3-state Potts model on the AlB₂-type lattice, with J₁, J₂, J₃, J₃′ and J₄

The infinite AlB₂-type lattice consists of the integer points (x, y, z) with z even and x − y divisible by 3 (type A), or z odd and x − y not divisible by 3 (type B), with metric R² = 2x² + 2xy + 2y² + z². Each site has one of 3 colours s, and H = Σ J δ(sᵢ, sⱼ), counting each pair once, with couplings labelled by symmetry class.

class | R² | example | pairs per site
1 | 2 | (1,0,1) to (0,1,1), B–B | 1
2 | 3 | (0,0,0) to (1,0,1), A–B | 4
3 | 4 | (1,0,−1) to (1,0,1), B–B | 2/3
3′ | 4 | (0,0,0) to (0,0,2), A–A | 1/3
4 | 6 | (0,1,−1) to (1,0,1), B–B, Δz = ±2 | 2

Bound the ground-state energy per site, E₀, for (J₁, J₂, J₃, J₃′, J₄) = (4, −4, 4, 4, 1), (3, −2, −2, 2, 2) and (5, −2, 2, 1, 1).

With spatial averages P = ⟨δ(sᵢ, sⱼ)⟩, the energy per site is E = J₁P₁ + 4J₂P₂ + (2/3)J₃P₃ + (1/3)J₃′P₃′ + 2J₄P₄. An inequality that holds in every state of a small cluster can be averaged over all the cluster's symmetry images. That makes it a linear constraint on these moments in any configuration, periodic or not. Below, a, b, c, … are the values on a cluster's sites, in order, and brackets give the classes of their pairs. Each step adds a constraint that the last optimum violates, and minimizes E again. The steps were picked from a wider search, with the final certificate known.

For (4, −4, 4, 4, 1), E = 4P₁ − 16P₂ + (8/3)P₃ + (4/3)P₃′ + 2P₄. Term by term, E ≥ −16 at the moments (P₁, P₂, P₃, P₃′, P₄) = (0, 1, 0, 0, 0).
On the triangle a (0,0,0), b (1,0,1), c (0,1,1) [bc in class 1; ab, ac in 2], weights −1, 1, 1 give ⟨Σ N²⟩ = 3 + 2P₁ − 4P₂ ≥ 1, or L₁ = 1 + P₁ − 2P₂ ≥ 0. Here N is the total weight of the sites of one colour, and 3 integers with a given sum have the least Σ N² when as equal as possible. It was −1 at the last optimum; now linear programming gives E ≥ −12 at (1, 1, 0, 0, 0).
On the triangle a (1,0,−1), b (0,0,0), c (1,0,1) [ab, bc in 2; ac in 3], weights 1, −1, 1 give ⟨Σ N²⟩ = 3 − 4P₂ + 2P₃ ≥ 1, or L₂ = 1 − 2P₂ + P₃ ≥ 0. It was −1; now E ≥ −28/3 at (1, 1, 1, 0, 0).
On (0,0,0), (1,0,1), (0,0,2) [ab, bc in 2; ac in 3′], weights 1, −1, 1 give ⟨Σ N²⟩ = 3 − 4P₂ + 2P₃′ ≥ 1, or L₃ = 1 − 2P₂ + P₃′ ≥ 0. It was −1; now E ≥ −8 at (0, 1/2, 0, 0, 0).
On the tetrahedron a (1,0,−1), b (0,0,0), c (1,0,1), d (0,1,1) [cd in 1; ab, bc, bd in 2; ac in 3; ad in 4], weights 1, −1, 1, 1 give ⟨Σ N²⟩ = 4 + 2P₁ − 6P₂ + 2P₃ + 2P₄ ≥ 1+1, or L₄ = 1 + P₁ − 3P₂ + P₃ + P₄ ≥ 0. It was −1/2, but (1, 1, 1, 1, 0) still reaches −8.
On (0,1,−1), (0,0,0), (1,0,1) [ab, bc in 2; ac in 4], weights 1, −1, 1 give ⟨Σ N²⟩ = 3 − 4P₂ + 2P₄ ≥ 1, or L₅ = 1 − 2P₂ + P₄ ≥ 0. It was −1; now E ≥ −22/3 at (1/3, 2/3, 1/3, 1/3, 1/3).
On a (1,0,−1), b (0,1,−1), c (0,0,0), d (1,0,1), e (0,1,1) [ab, de in 1; ac, bc, cd, ce in 2; ad, be in 3; ae, bd in 4], weights 1, 1, −2, 1, 1 give ⟨Σ N²⟩ = 8 + 4P₁ − 16P₂ + 4P₃ + 4P₄ ≥ 1+1, or L₆ = 3 + 2P₁ − 8P₂ + 2P₃ + 2P₄ ≥ 0. It was −1/3; now E ≥ −7 at (0, 1/2, 0, 0, 1/2).
The certificate is E + 7 = 2L₁ + (2/3)L₂ + (4/3)L₃ + L₆, in which no term is negative. From above, a search of periodic cells suggests colour 1 where x − y − z ≡ 0 mod 3; colour 2 for 2; otherwise colour 3 (9-site cell). Per cell 0 of 9, 18 of 36, 0 of 6, 0 of 3 and 9 of 18 pairs are alike, which matches the optimum, so E₀ = −7.
Relative to the ordering energy (a uniformly random configuration’s energy minus this one’s), −2 + 7 = 5, the gap went 180%, 100%, 47%, 20%, 20%, 6.7%, 0, and dropping one constraint reopens it to 27% (L₁), 6.7% (L₂), 13% (L₃) or 6.7% (L₆). For general couplings the multipliers are J₁ − 2J₄ on L₁, (−3J₁ − 6J₂ − J₃′ − 6J₄)/3 on L₂, J₃′/3 on L₃, J₄ on L₆ and (3J₁ + 6J₂ + 2J₃ + J₃′)/3 on P₃. Varying J₃ alone, the proof holds for J₃ ≥ 4.

For (3, −2, −2, 2, 2), E = 3P₁ − 8P₂ − (4/3)P₃ + (2/3)P₃′ + 4P₄. With L₁ to L₆, E ≥ −16/3 at (0, 1/2, 1, 0, 0).
The certificate is E + 16/3 = 3L₁ + (2/3)L₃ + (1/3)L₅ + (4/3)(1 − P₃) + (11/3)P₄. Take colour 1 where 4x − 4y + 3z ≡ 0, 1, 7 mod 12; otherwise colour 2 (6-site cell). Per cell 0 of 6, 12 of 24, 4 of 4, 0 of 2 and 0 of 12 pairs are alike, which matches the optimum, so E₀ = −16/3.
Relative to the ordering energy, −5/9 + 16/3 = 43/9, dropping one constraint reopens the gap to 3.5% (L₅). Dropping just L₁ or L₃ costs nothing. The simpler choice of colour 1 where x − y ≡ 2 mod 3; otherwise colour 2 (3-site cell) has moments (0, 1/2, 1, 1, 0), so the certificate's nonzero term is L₃ = 1, and it lies (2/3)·1 = 2/3 above the lower bound.

For (5, −2, 2, 1, 1), E = 5P₁ − 8P₂ + (4/3)P₃ + (1/3)P₃′ + 2P₄. With L₁ to L₆, E ≥ −10/3 at (0, 1/2, 1/2, 0, 0).
The certificate is E + 10/3 = (4/3)L₁ + (2/3)L₆ + (7/3)P₁ + (1/3)P₃′ + (2/3)P₄. Take colour 1 at (0,1,−1), (0,0,0), (0,1,1), (1,0,5), (0,0,6), (1,0,7); colour 2 at (1,0,−3), (0,0,−2), (1,0,−1), (0,1,3), (0,0,4), (0,1,5); otherwise colour 3, with periods (1,1,0), (−1,2,0), (0,0,12) (18-site cell). Per cell 0 of 18, 36 of 72, 6 of 12, 0 of 6 and 0 of 36 pairs are alike, which matches the optimum, so E₀ = −10/3.
Relative to the ordering energy, 2/9 + 10/3 = 32/9, dropping one constraint reopens the gap to 4.7% (L₁). Dropping just L₆ costs nothing. As P₂ = 1/2 − (1/2)L₁ + (1/2)P₁, any configuration within ε of E₀ has 1/2 − (3/8)ε ≤ P₂ ≤ 1/2 + (3/14)ε.

The searches whose results were kept took 0.01 s, with candidate clusters and inequalities already listed.